The number of promoted electrons in fluoroacetylene from density matrices under an energy cap

Fluoroacetylene, HCCF, is linear, in the order H–C–C′–F along z. It has C–H = 1.07 Å, C–C′ = 1.20 Å and C′–F = 1.28 Å. Ĥ is the Coulomb Hamiltonian of 10 electrons (12 more are frozen) in 9 orbitals: 1π⁴ 7σ² 2π⁴ of Hartree–Fock (RHF) in cc-pVDZ, and the lowest 4 of the 5 virtual combinations closest to the STO-3G space. Its rounded integrals define a finite-basis problem, not the continuum one. Energies are in mEh, with totals counted from E(RHF) = −175.656 Eh. The Fock levels are 1π −755 (88% on F), 7σ −717 (54% on C), 2π −414 (52% on C), 3π 339 (49% on C′), 8σ 393 (48% on C′) and 9σ 609 (40% on H). Percentages are uncertified weights of orbitals on atoms and, below, of vectors in excitations i → a of the RHF determinant (only the largest are listed).

ψ is the lowest of 1386 ¹A₁ states (in C₂v), and A is the number of promoted electrons, the total occupation of the orbitals that RHF leaves empty. Operators are projected on these states. Enclose ⟨A⟩ in ψ by semidefinite programs over the 504 elements of the one- and two-electron density matrices, given the electron number N, the spin S and an upper bound U on the energy. Bounds are rounded outwards. Widths are taken from the printed bounds; other table entries, intermediate steps and diagnostics use unrounded values.

The one-electron matrix of A has the rounded eigenvalues 0 (×5), 1 (×4). Filling the unrounded ones from either end with 5 pairs gives A₋ = 0 ≤ A ≤ A₊ = 8. Every state has ⟨O†O⟩ ≥ 0 for O ~ aa (D), a†a† (Q) and a†a (G), and ⟨O†O + OO†⟩ ≥ 0 for aaa (T1) and a†aa (T2). For O ~ a†a that keep its spin and spatial symmetry, the eigenstate ψ also obeys 9 Brillouin equations ⟨[Ĥ, O]⟩ = 0 (B) and, being the lowest, stability, ⟨[O†, [Ĥ, O]]⟩ ≥ 0 (St). So ⟨A⟩ lies between the extremes of A over all density matrices that pass these tests and have ⟨Ĥ⟩ ≤ U; no gap is needed. With U = −83.30, from full CI, verified dual solutions give these intervals, whose widths are in units of 0.127, the distance from RHF's 0 to the uncertified true 0.127:
conditions | largest block | seconds | energy ≥ | ⟨A⟩ | width
D and occupations ≤ 2 | 18 | 0.63 | −7319 | [A₋, 7.87] | 62
DQ | 18 | 0.89 | −968 | [0.00, 5.31] | 42
DQG | 27 | 2.2 | −95 | [0.06, 0.29] | 1.8
DQG + B | 27 | 2.0 | −95 | [0.06, 0.29] | 1.8
DQG + T1 + T2 | 189 | 77 | −84.09 | [0.105, 0.159] | 0.43
DQG + T1 + T2 + B | 189 | 73 | −84.09 | [0.105, 0.159] | 0.43

B removes under 3% of the DQG width. It cannot raise the energy bound, since the relaxed set is closed under orbital rotations. T1 and T2 take the distance from that bound to U from 11.7 to 0.79, for which a square-root law predicts a width of 0.23×√(0.79/11.7) ≈ 0.060; it is 0.054. Keeping occupations between 0 and 2, DQG + B gives [0.05, 0.37] without D, [0.05, 0.36] without Q and [0.00, 5.29] without G.

On states of this N and S, with the squares O†O sorted by O's spin, the DQG certificates read, with rounded multipliers, A − 0.06 ⪰ 0.00294(U − Ĥ) + squares, whose mean in ψ includes 57% from singlet G, 22% from triplet G and 7.7% from singlet Q; and 0.29 − A ⪰ 0.00662(U − Ĥ) + squares, whose mean in ψ includes 57% from singlet G, 16% from triplet G and 11% from singlet Q. DQG's extreme one-electron density matrices (uncertified) differ most in:
element | of A | at the minimum | in ψ | at the maximum
2π (one orbital) | 0 | 1.977 | 1.947 | 1.887
3π (one orbital) | 1 | 0.024 | 0.055 | 0.113
7σ–8σ | 0 | 0.013 | 0.017 | 0.041
8σ | 1 | 0.006 | 0.007 | 0.030
The minimum has |⟨[Ĥ, O]⟩| = 9.0 for the rotation of 7σ into 8σ, and a violated doublet T2 condition, led by a†(9σ) a(8σ) a(7σ). The maximum has |⟨[Ĥ, O]⟩| = 12 for the rotation of 7σ into 8σ, and a violated doublet T2 condition, led by a†(8σ) a(9σ) a(7σ).

Looser caps give these intervals, beside the extremes over genuine states under the same cap:
cap U | all ¹A₁ states (uncertified) | DQG | DQG + B | DQG + B + St
none | – | [A₋, A₊] | [A₋, 7.90] | [A₋, 5.64]
0 (RHF) | [0.00, 0.55] | [A₋, 0.65] | [A₋, 0.65] | [A₋, 0.65]
−79.3 (CISD) | [0.08, 0.19] | [0.05, 0.31] | [0.05, 0.31] | [0.05, 0.31]
−83.30 (full CI) | [0.1246, 0.1296] | [0.06, 0.29] | [0.06, 0.29] | [0.06, 0.29]

With no cap, B and St leave 70% of DQG's interval, and B alone 99%. Every other configuration has A ≥ 1, so the RHF determinant has a weight of at least 0.841 in ψ.